Quantum Max Cut on a graph with 5 vertices and 6 edges, with weights

On 5 qubits, hᵢⱼ = (1 − SWAPᵢⱼ)/2 projects on a singlet. Bound the top eigenvalue λ of Σ w hᵢⱼ over the 6 edges:
w = 2 on 3–5
w = 1 on 1–2, 2–3, 2–5, 3–4, 4–5

Bounds are rounded outwards (lower ones down, upper ones up). Percentages come from the printed bounds.

Any state's score bounds λ from below. A maximum cut, {1,4,5} | {2,3}, misses 2–3, 4–5, and scores 5/2 as a product state. Singlets on the matching 1–2, 3–5 leave 1/4 on the other edges, and score 3 + 4/4 = 4.

From above, a star of d edges has Σh ≤ (d+1)/2, so the positive parts of 2⟨h⟩ − 1 form a fractional matching. Its dual, yᵢ + yⱼ ≥ w with y = 1 on {2,3,5} (0 elsewhere), gives λ ≤ (7 + 3)/2 = 5.

Squares of Hermitian operators are nonnegative, and expand by h² = h and {hᵢⱼ, hᵢₖ} = (hᵢⱼ + hᵢₖ − hⱼₖ)/2.
  (3 − 2(h₂₃ + h₂₅ + h₃₅))² = 9 − 6(h₂₃ + h₂₅ + h₃₅), weight 1
  (3 − 2(h₃₄ + h₃₅ + h₄₅))² = 9 − 6(h₃₄ + h₃₅ + h₄₅), weight 1
The weighted sum is ≥ 0, with constant 9 + 9 = 18. Each coefficient of −h should reach 6w:
  1–2: 0, short by 6
  2–3, 2–5: 6
  3–4, 4–5: 6
  3–5: 2×6 = 12
Since h ≤ 1, λ ≤ (18 + 6)/6 = 4.

The matching state attains this, so λ = 4 exactly, and the stars are 25% off. At level k of a hierarchy, a semidefinite program finds the best sum of squares of degree-k polynomials in Paulis or swaps:
  Pauli level 1 (7 moments): λ ≤ 4.7501, 19% off
  swap level 1 (16 moments): λ ≤ 4.00001, <0.001% off

Total spin 5/2 scores 0. For each lower total spin S, the top eigenvalue, and its bound from swap level 1 with ⟨hS²⟩ = S(S+1)⟨h⟩ imposed:
  S = 3/2, irrep [4,1], dimension 5 − 1 = 4: 3; bound 3.001
  S = 1/2, irrep [3,2], dimension 10 − 5 = 5: 4; bound 4.001
Only S = 1/2 has a bound reaching λ.